A sum of squares for ten Majorana fermions with eight couplings

The γᵢ are Hermitian, with γᵢγⱼ + γⱼγᵢ = 2δᵢⱼ, and act on 32 states, of both fermion parities. A string is a Hermitian product such as iγ₁γ₂, and squares to 1. Enclose the lowest eigenvalue E₀ of
  (a) H = −2γ₁γ₂γ₃γ₅ + γ₁γ₂γ₄γ₇ − 2γ₁γ₂γ₇γ₁₀ + 2γ₁γ₃γ₅γ₉ + 2γ₂γ₄γ₇γ₉ − 2γ₃γ₄γ₇γ₈ + 2γ₄γ₅γ₆γ₇ − 2γ₄γ₅γ₆γ₉
  (b) H = −γ₁γ₂γ₃γ₅ − γ₁γ₂γ₄γ₇ + γ₁γ₂γ₇γ₁₀ + γ₁γ₃γ₅γ₉ − γ₂γ₄γ₇γ₉ + γ₃γ₄γ₇γ₈ − γ₄γ₅γ₆γ₇ + γ₄γ₅γ₆γ₉

Bounds are rounded outwards (lower ones down, upper ones up). Unless stated otherwise, percentages come from the rounded numbers as printed.

(a) Giving each term its own lowest eigenvalue, E₀ ≥ −15. The aim is to write the energy as a constant plus squares A†A, whose means cannot be negative. Take
  A₁ = 9 − 2γ₁γ₂γ₃γ₅ + γ₁γ₂γ₄γ₇ − 2γ₁γ₂γ₇γ₁₀ + 2γ₁γ₃γ₅γ₉ + 2γ₂γ₄γ₇γ₉ − 2γ₃γ₄γ₇γ₈ + 2γ₄γ₅γ₆γ₇ − 2γ₄γ₅γ₆γ₉
    A₁² = 110 − 36γ₁γ₂γ₃γ₅ + 18γ₁γ₂γ₄γ₇ − 36γ₁γ₂γ₇γ₁₀ + 36γ₁γ₃γ₅γ₉ + 36γ₂γ₄γ₇γ₉ − 36γ₃γ₄γ₇γ₈ + 36γ₄γ₅γ₆γ₇ − 36γ₄γ₅γ₆γ₉ − 4γ₃γ₄γ₅γ₇ − 8γ₃γ₅γ₇γ₁₀ + 4γ₁γ₂γ₃γ₈ − 4γ₁γ₂γ₅γ₆ − 8γ₁γ₄γ₉γ₁₀ − 8γ₁γ₂γ₄γ₅γ₆γ₇γ₉γ₁₀ − 8γ₁γ₃γ₄γ₆ + 8γ₂γ₃γ₈γ₉ − 8γ₂γ₅γ₆γ₉ − 8γ₂γ₅γ₆γ₇ + 8γ₃γ₅γ₆γ₈
  A₂ = 4iγ₇γ₉ + iγ₂γ₅γ₆γ₇ − 2iγ₂γ₅γ₆γ₉ + 2iγ₁γ₃γ₄γ₆γ₇γ₉ − 2iγ₁γ₂γ₄γ₅γ₆γ₁₀
    A₂†A₂ = 29 + 8γ₂γ₅γ₆γ₉ + 16γ₂γ₅γ₆γ₇ + 16γ₁γ₃γ₄γ₆ + 16γ₁γ₂γ₄γ₅γ₆γ₇γ₉γ₁₀ + 4γ₁γ₄γ₇γ₁₀ − 8γ₁γ₄γ₉γ₁₀
  A₃ = 5 + γ₁γ₂γ₅γ₆ + γ₃γ₄γ₅γ₇ − γ₁γ₂γ₃γ₈ + γ₂γ₅γ₆γ₉ − 2γ₂γ₃γ₈γ₉ + 2γ₃γ₅γ₇γ₁₀ + 3γ₁γ₄γ₉γ₁₀
    A₃² = 46 + 10γ₁γ₂γ₅γ₆ + 10γ₃γ₄γ₅γ₇ − 10γ₁γ₂γ₃γ₈ + 10γ₂γ₅γ₆γ₉ − 20γ₂γ₃γ₈γ₉ + 20γ₃γ₅γ₇γ₁₀ + 30γ₁γ₄γ₉γ₁₀ + 6γ₃γ₅γ₆γ₈
Let W = 10A₁² + 5A₂†A₂ + 4A₃², and compare it with the energy term by term:
operator | coefficient in W | in 180H
γ₁γ₂γ₃γ₅ | 10·(−36) = −360 | −360
γ₁γ₂γ₄γ₇ | 10·18 = 180 | 180
γ₁γ₂γ₇γ₁₀ | 10·(−36) = −360 | −360
γ₁γ₃γ₅γ₉ | 10·36 = 360 | 360
γ₂γ₄γ₇γ₉ | 10·36 = 360 | 360
γ₃γ₄γ₇γ₈ | 10·(−36) = −360 | −360
γ₄γ₅γ₆γ₇ | 10·36 = 360 | 360
γ₄γ₅γ₆γ₉ | 10·(−36) = −360 | −360
γ₃γ₄γ₅γ₇ | 10·(−4) + 4·10 = 0 | 0
γ₃γ₅γ₇γ₁₀ | 10·(−8) + 4·20 = 0 | 0
γ₁γ₂γ₃γ₈ | 10·4 + 4·(−10) = 0 | 0
γ₁γ₂γ₅γ₆ | 10·(−4) + 4·10 = 0 | 0
γ₁γ₄γ₉γ₁₀ | 10·(−8) + 5·(−8) + 4·30 = 0 | 0
γ₁γ₂γ₄γ₅γ₆γ₇γ₉γ₁₀ | 10·(−8) + 5·16 = 0 | 0
γ₁γ₃γ₄γ₆ | 10·(−8) + 5·16 = 0 | 0
γ₂γ₃γ₈γ₉ | 10·8 + 4·(−20) = 0 | 0
γ₂γ₅γ₆γ₉ | 10·(−8) + 5·8 + 4·10 = 0 | 0
γ₂γ₅γ₆γ₇ | 10·(−8) + 5·16 = 0 | 0
γ₃γ₅γ₆γ₈ | 10·8 + 4·6 = 104 | 0
γ₁γ₄γ₇γ₁₀ | 5·4 = 20 | 0
1 | 10·110 + 5·29 + 4·46 = 1429 | 0
So 180H = W − 1429 − 104γ₃γ₅γ₆γ₈ − 20γ₁γ₄γ₇γ₁₀. As ⟨W⟩ ≥ 0 and no string's mean exceeds 1 in size, E₀ ≥ (−1429 − 104 − 20)/180 = −1553/180 ≥ −8.6278.

For an upper bound, start from the uniform mixture with γ₄γ₅γ₆γ₉ = γ₁γ₂γ₇γ₁₀ = 1, γ₂γ₄γ₇γ₉ = −1. With c = cos θ and s = sin θ, U = exp(iθG/2) has U†PU = cP + i·sPG if P anticommutes with G. Apply U in turn for
  G = iγ₇γ₉, c₁ = 15/17, s₁ = 8/17
  G = iγ₁γ₂γ₃γ₄γ₅γ₇, c₂ = 12/13, s₂ = −5/13
  G = iγ₁γ₃γ₄γ₅γ₇γ₉, c₃ = 12/13, s₃ = −5/13
  G = iγ₁γ₂γ₃γ₄γ₈γ₁₀, c₄ = 24/25, s₄ = 7/25
Only products of the fixed strings have nonzero means in the starting state, so ⟨γ₁γ₂γ₃γ₅⟩ = −c₂s₃c₄ = 288/845, ⟨γ₁γ₂γ₄γ₇⟩ = 0, ⟨γ₁γ₂γ₇γ₁₀⟩ = c₁c₂c₄ = 864/1105, ⟨γ₁γ₃γ₅γ₉⟩ = s₂ = −5/13, ⟨γ₂γ₄γ₇γ₉⟩ = −c₂c₃ = −144/169, ⟨γ₃γ₄γ₇γ₈⟩ = c₁c₂s₄ = 252/1105, ⟨γ₄γ₅γ₆γ₇⟩ = −s₁c₂c₃c₄ = −27648/71825, ⟨γ₄γ₅γ₆γ₉⟩ = c₁c₃c₄ = 864/1105. This gives ⟨H⟩ = −2·(288/845) − 2·(864/1105) + 2·(−5/13) + 2·(−144/169) − 2·(252/1105) + 2·(−27648/71825) − 2·(864/1105) ≤ −7.5086.

Hence −8.6278 ≤ E₀ ≤ −7.5086, a gap of 15% of the trial energy's depth below the spectrum's mean (at 0). Numerically (uncertified) E₀ ≈ −8.4915, so the upper bound has 88% of the slack. Of the unrounded lower bound's slack in the ground state, in shares rounded to add up, the squares in turn hold 10%, 41%, 14%, and the leftover terms 35%.

(b) Term by term, E₀ ≥ −8. Take
  A₁ = 1 − 6γ₁γ₂γ₃γ₅ − 2γ₂γ₉ + 2γ₃γ₄γ₅γ₇ + 2γ₃γ₅γ₇γ₁₀ − 2γ₁γ₂γ₃γ₄γ₆γ₇ − 2γ₁γ₃γ₄γ₅γ₇γ₉
    A₁†A₁ = 57 − 12γ₁γ₂γ₃γ₅ + 4γ₃γ₄γ₅γ₇ + 4γ₃γ₅γ₇γ₁₀ + 24γ₁γ₃γ₅γ₉ − 24γ₁γ₂γ₄γ₇ + 24γ₁γ₂γ₇γ₁₀ − 24γ₄γ₅γ₆γ₇ − 24γ₂γ₄γ₇γ₉ − 8γ₁γ₂γ₅γ₆ − 8γ₁γ₄γ₉γ₁₀ − 8γ₂γ₅γ₆γ₉
  A₂ = 3γ₄γ₅γ₆γ₇ + 2γ₇γ₉ − 2γ₃γ₅γ₆γ₈ − γ₁γ₂γ₃γ₄γ₆γ₇
    A₂†A₂ = 18 + 12γ₄γ₅γ₆γ₉ + 12γ₃γ₄γ₇γ₈ − 6γ₁γ₂γ₃γ₅
  A₃ = 4 + 2γ₁γ₂γ₅γ₆ − γ₃γ₄γ₅γ₇ + 2γ₂γ₅γ₆γ₉ − γ₃γ₅γ₇γ₁₀ + 2γ₁γ₄γ₉γ₁₀
    A₃² = 30 + 16γ₁γ₂γ₅γ₆ − 8γ₃γ₄γ₅γ₇ + 16γ₂γ₅γ₆γ₉ − 8γ₃γ₅γ₇γ₁₀ + 16γ₁γ₄γ₉γ₁₀
Let W = 2A₁†A₁ + 4A₂†A₂ + A₃²:
operator | in W | in 48H
γ₁γ₂γ₃γ₅ | 2·(−12) + 4·(−6) = −48 | −48
γ₁γ₂γ₄γ₇ | 2·(−24) = −48 | −48
γ₁γ₂γ₇γ₁₀ | 2·24 = 48 | 48
γ₁γ₃γ₅γ₉ | 2·24 = 48 | 48
γ₂γ₄γ₇γ₉ | 2·(−24) = −48 | −48
γ₃γ₄γ₇γ₈ | 4·12 = 48 | 48
γ₄γ₅γ₆γ₇ | 2·(−24) = −48 | −48
γ₄γ₅γ₆γ₉ | 4·12 = 48 | 48
γ₃γ₄γ₅γ₇ | 2·4 − 8 = 0 | 0
γ₃γ₅γ₇γ₁₀ | 2·4 − 8 = 0 | 0
γ₁γ₂γ₅γ₆ | 2·(−8) + 16 = 0 | 0
γ₁γ₄γ₉γ₁₀ | 2·(−8) + 16 = 0 | 0
γ₂γ₅γ₆γ₉ | 2·(−8) + 16 = 0 | 0
1 | 2·57 + 4·18 + 30 = 216 | 0
So 48H = W − 216. As ⟨W⟩ ≥ 0, E₀ ≥ −9/2 = −4.5.

For an upper bound, start from the uniform mixture with γ₄γ₅γ₆γ₇ = γ₂γ₄γ₇γ₉ = 1, γ₃γ₄γ₇γ₈ = −1. Apply U in turn for
  G = iγ₁γ₉, c₁ = 21/29, s₁ = 20/29
  G = iγ₇γ₉, c₂ = 12/13, s₂ = −5/13
  G = iγ₁γ₂γ₄γ₅γ₇γ₈, c₃ = 12/13, s₃ = 5/13
  G = iγ₁γ₂γ₄γ₅γ₆γ₁₀, c₄ = 24/25, s₄ = −7/25
Then ⟨γ₁γ₂γ₃γ₅⟩ = c₂s₃c₄ = 288/845, ⟨γ₁γ₂γ₄γ₇⟩ = s₁c₂c₄ = 1152/1885, ⟨γ₁γ₂γ₇γ₁₀⟩ = c₂c₃s₄ = −1008/4225, ⟨γ₁γ₃γ₅γ₉⟩ = 0, ⟨γ₂γ₄γ₇γ₉⟩ = c₁c₃ = 252/377, ⟨γ₃γ₄γ₇γ₈⟩ = −c₂c₃c₄ = −3456/4225, ⟨γ₄γ₅γ₆γ₇⟩ = c₂c₃c₄ = 3456/4225, ⟨γ₄γ₅γ₆γ₉⟩ = s₂c₄ = −24/65. This gives ⟨H⟩ = −288/845 − 1152/1885 − 1008/4225 − 252/377 − 3456/4225 − 3456/4225 − 24/65 = −7284/1885 ≤ −3.8641.

Hence −4.5 ≤ E₀ ≤ −3.8641, a gap of 16% of the trial energy's depth below the spectrum's mean (at 0). Numerically E₀ ≈ −4.4668, so the upper bound has 95% of the slack. The squares hold 26%, 52%, 22%.